Coupled CH₃ tops in difluoro(dimethyl)silane

In difluoro(dimethyl)silane (SMILES C[Si](C)(F)F), top 1 is a CH₃ on Si and top 2 a CH₃ on Si. Let φᵢ be top i's angle from the potential's minimum, right-handed about the bond that points out to it. With pᵢ = −i∂/∂φᵢ, yᵢ = 1 − cos 3φᵢ and sᵢ = sin 3φᵢ, the model on the torus is, in cm⁻¹,

H = 5.38p₁² + 5.38p₂² − 0.12p₁p₂ + 217y₁ + 217y₂ + 23y₁y₂ − 22s₁s₂.

The potential was fitted to MP2/def2-TZVP energies of relaxed structures (rms error 0.6 cm⁻¹), and the kinetic terms come from the moments of inertia; the rounded numbers define H. Each pᵢ is conserved modulo 3. Let E(σ₁,σ₂) be the lowest level with pᵢ ≡ σᵢ, and bound E(0,0), E(1,0), E(1,1) and E(1,−1) well enough to order them. All claims are about this model, not about experiment.

Bounds, including derived ones and the separated tops' levels, are rounded outwards (lower ones down, upper ones up), unless marked ≈. The percentage comes from the printed numbers.

First separate the tops, using −0.12p₁p₂ ≥ −0.06(p₁² + p₂²), 23y₁y₂ ≥ 0 and −22s₁s₂ ≥ −11(s₁² + s₂²). Then H ≥ h₁ + h₂, with h₁ = 5.32p₁² + 217y₁ − 11s₁² and h₂ the same for top 2. Plane waves with a bounded tail give their two lowest levels from below: h₁ has 66.077 and 193.091 for σ = 0, and 66.084 and 192.848 for σ = ±1. The sum of the two tops' lowest levels bounds a sector's lowest level. The smaller sum with one top excited, β, bounds its next level.

sector | separable bound | β
(0,0) | 132.154 | 259.168
(1,0) | 132.161 | 258.925
(1,1) | 132.168 | 258.932
(1,−1) | 132.168 | 258.932

Against the upper bound E(0,0) ≤ 139.159777 found below, this is 7.01 too low (5.0% of E(0,0), in 300 ms), whereas the product state closest to the last Ritz vector below gives E(0,0) ≤ 139.249, 0.089 higher. Switching on one coupling at a time (uncertified), −0.12p₁p₂ moves the level by −0.0020 and leaves a slack of 0.74; 23y₁y₂ moves the level by 0.64 and leaves a slack of 0.64; −22s₁s₂ moves the level by −0.12 and leaves a slack of 5.6.

In waves with pᵢ = σᵢ + 3kᵢ, the diagonal is the kinetic energy plus 457, and the elements for a step in (p₁, p₂) are −120 for ±(3, 0), −120 for ±(0, 3), 11.25 for ±(3, 3) and 0.25 for ±(3, −3). Keep |kᵢ| ≤ M. The Ritz vector's mean and variance, evaluated exactly, go into Temple's inequality with β. In the table it first beats the separable bound at M = 3, where it is 139.2109 − 45.905/(259.168 − 139.2109) ≈ 138.828 for E(0,0). Differences between sectors are taken before the levels' bounds are rounded.

M | E(0,0) | E(1,0) − E(0,0) | E(1,1) − E(1,−1) | time
1 | [48, 174] | [−130, 129] | [−140, 141] | 8 ms
2 | [131.4, 141.3] | [−11, 11] | [−13, 14] | 10 ms
3 | [138.82, 139.22] | [−0.51, 0.42] | [−0.7, 0.7] | 30 ms
4 | [139.1545, 139.1603] | [−0.003, 0.013] | [−0.014, 0.014] | 40 ms
5 | [139.159741, 139.159780] | [0.00634, 0.00647] | [−0.00012, 0.00012] | 60 ms
6 | [139.159776, 139.159777] | [0.0064221, 0.0064226] | [−6.2×10⁻⁷, 3.4×10⁻⁷] | 80 ms
7 | [139.159776, 139.159777] | [0.0064224, 0.0064225] | [−1.415×10⁻⁷, −1.392×10⁻⁷] | 100 ms
8 | [139.159776, 139.159777] | [0.0064224, 0.0064225] | [−1.4040×10⁻⁷, −1.4039×10⁻⁷] | 200 ms

The sign of E(1,0) − E(0,0) is fixed at M = 5 and the sign of E(1,1) − E(1,−1) is fixed at M = 7. The last row's bounds also put E(1,1) − E(1,0) in [0.0064227, 0.0064228], so the order in difluoro(dimethyl)silane is E(0,0) < E(1,0) < E(1,1) < E(1,−1). The splitting E(1,0) − E(0,0) is 192.53 to 192.55 MHz. For independent tops the splittings would add; here the mean of E(1,±1) departs from that by an amount in [4.22×10⁻⁷, 4.23×10⁻⁷]. Alone, and uncertified, −0.12p₁p₂ would make E(1,1) − E(1,−1) equal to −1.5×10⁻⁷, and −22s₁s₂ to 6.3×10⁻¹⁰.

Gaps and ratios use the printed bounds unless stated. Intermediate decimals and uncertified values are each rounded from full precision. The conclusions use the row M = 8.